Charge transfer with three strictly correlated electrons on 8 sites of a triangular lattice

A finite lattice model has three electrons, at most one per site. Along two unit vectors at 60°, the sites are A (0,0), B (1,0), C (5,0), D (6,0), E (4,1), F (5,1), G (6,1), H (4,2):

  A B       C D
           E F G
            H

The screened pair energy 100 exp(−r/3)/r is rounded to w = 72, 32, 26, 8, 7, 5, 5, 4, 3, 3, 2, 2 at squared distances r² = 1, 3, 4, 13, 16, 19, 21, 25, 28, 31, 36, 43. For 0 ≤ x ≤ 0.6 the mean occupations are ρ = A x, B x, C 0.4, D 0.5, E 0.3, F 0.6 − x, G 0.8 − x, H 0.4. A plan is a mixture of configurations (lists of occupied sites) with these means, and V(x) is the least mean repulsion of any plan.

The pair energies are
   B C  D  E  F  G  H
A 72 4  2  5  3  2  3
B    7  4  8  5  3  5
C      72 72 72 32 32
D         32 72 72 26
E            72 26 72
F               72 72
G                  32

Lower bounds. For a potential u on the sites, let c be the least of repulsion minus summed u over the 56 configurations. Averaging over a plan gives V(x) ≥ c + Σ u_i ρ_i(x), a line of slope u_A + u_B − u_F − u_G. Each u below is optimal at the stated x, and a configuration that attains c is in brackets.
1. At x = 0, u = (0, 3, 99, 133, 93, 173, 133, 93) has c = 77 − 306 = −229 (ADF) and Σuρ = 381.4 − 303x, so V ≥ 152.4 − 303x.
2. At x = 0.6, u = (41, 45, 14, 6, 9, 11, 0, 1) has c = 83 − 100 = −17 (ABC) and Σuρ = 18.3 + 75x, so V ≥ 1.3 + 75x.
3. Lines 1 and 2 cross at x ≈ 0.40, where u = (0, 4, 71, 69, 66, 104, 63, 58) has c = 79 − 175 = −96 (ACF) and Σuρ = 218.7 − 163x, so V ≥ 122.7 − 163x.
4. Lines 1 and 3 cross at x ≈ 0.21, where u = (0, 4, 97, 97, 99, 137, 91, 65) has c = 39 − 196 = −157 (ADE) and Σuρ = 298 − 224x, so V ≥ 141 − 224x.
5. Lines 2 and 3 cross at x ≈ 0.51, where u = (11, 15, 14, 6, 9, 41, 0, 1) has c = 80 − 67 = 13 (ABF) and Σuρ = 36.3 − 15x, so V ≥ 49.3 − 15x.
6. Lines 1 and 4 cross at x ≈ 0.14, where u = (0, 4, 105, 133, 99, 173, 127, 93) has c = 77 − 306 = −229 (ADF) and Σuρ = 380.8 − 296x, so V ≥ 151.8 − 296x.
7. Lines 3 and 5 cross at x ≈ 0.50, where u = (0, 4, 71, 63, 66, 98, 57, 58) has c = 79 − 169 = −90 (ACF) and Σuρ = 207.3 − 151x, so V ≥ 117.3 − 151x.
8. Lines 1 and 6 cross at x ≈ 0.09, where u = (0, 4, 100, 133, 94, 173, 132, 93) has c = 77 − 306 = −229 (ADF) and Σuρ = 381.3 − 301x, so V ≥ 152.3 − 301x.

Upper bounds. At both ends, and wherever the highest line changes, a plan attains it:
x = 0: 0.3 CFG + 0.2 DEG + 0.2 DFH + 0.1 CGH + 0.1 DGH + 0.1 EFG costs 0.3·176 + 0.2·130 + 0.2·170 + 0.1·96 + 0.1·130 + 0.1·170 = 152.4.
Lines 1 and 8, x = 0.1/2 = 0.05: 0.25 DEG + 0.2 CFG + 0.2 CGH + 0.2 DFH + 0.05 ADF + 0.05 BFG + 0.05 EFG costs 0.25·130 + 0.2·176 + 0.2·96 + 0.2·170 + 0.05·77 + 0.05·80 + 0.05·170 = 137.25.
Lines 8 and 6, x = 0.5/5 = 0.1: 0.3 CGH + 0.2 DEG + 0.1 ADF + 0.1 BDF + 0.1 CFG + 0.1 DFH + 0.1 EFG costs 0.3·96 + 0.2·130 + 0.1·77 + 0.1·81 + 0.1·176 + 0.1·170 + 0.1·170 = 122.2.
Lines 6 and 4, x = 10.8/72 = 0.15: 0.4 CGH + 0.15 ADF + 0.15 BDF + 0.15 DEG + 0.1 EFG + 0.05 DEF costs 0.4·96 + 0.15·77 + 0.15·81 + 0.15·130 + 0.1·170 + 0.05·176 = 107.4.
Lines 4 and 3, x = 18.3/61 = 0.3: 0.4 CGH + 0.3 BDF + 0.2 ADE + 0.1 AEG costs 0.4·96 + 0.3·81 + 0.2·39 + 0.1·33 = 73.8.
Lines 3 and 7, x = 5.4/12 = 0.45: 0.3 BDH + 0.2 ADE + 0.15 ACF + 0.1 ACG + 0.1 BEG + 0.1 CGH + 0.05 BCG costs 0.3·35 + 0.2·39 + 0.15·79 + 0.1·38 + 0.1·37 + 0.1·96 + 0.05·42 = 49.35.
Lines 7 and 5, x = 68/136 = 0.5: 0.3 BDH + 0.2 ADE + 0.1 ACF + 0.1 ACG + 0.1 ACH + 0.1 BCG + 0.1 BEG costs 0.3·35 + 0.2·39 + 0.1·79 + 0.1·38 + 0.1·39 + 0.1·42 + 0.1·37 = 41.8.
Lines 5 and 2, x = 48/90 = 8/15: 4/15 ADE + 7/30 BDH + 0.2 BCG + 1/6 ACH + 1/15 ABF + 1/30 ACG + 1/30 BEG costs (4/15)·39 + (7/30)·35 + 0.2·42 + (1/6)·39 + (1/15)·80 + (1/30)·38 + (1/30)·37 = 41.3.
x = 0.6: 0.3 BDH + 0.2 ABC + 0.2 ADE + 0.1 ACG + 0.1 ACH + 0.1 BEG costs 0.3·35 + 0.2·83 + 0.2·39 + 0.1·38 + 0.1·39 + 0.1·37 = 46.3.
Mixing neighbouring plans attains it in between, so V is exact throughout. Its greatest sag below its end-to-end chord is 25.55, and relative to that the largest gap was 103% with 2 lines, 21% with 3, 8.2% with 4, 2.2% with 5 or 6 and 0.28% with 7.

At a kink two potentials are optimal, so their difference stops a combination of counts n from fluctuating:
x | slope | in every optimal plan
0.05 | −303 → −301 | n(BCE) − n(G) = 0
0.1 | −301 → −296 | n(CE) − n(G) = 0
0.15 | −296 → −224 | 9n(ABE) + 7n(C) + 2n(H) = 9, and also n(ABCE) = 1
0.3 | −224 → −163 | 33n(AB) + 26n(H) + 7n(C) + 5n(DG) = 38, and also n(DG) = 1
0.45 | −163 → −151 | n(DFG) = 1
0.5 | −151 → −15 | n(AB) = 1
8/15 | −15 → 75 | n(AB) − n(F) = 1
For any bias b between −151 and −15, V(x) − bx is least at x = 0.5.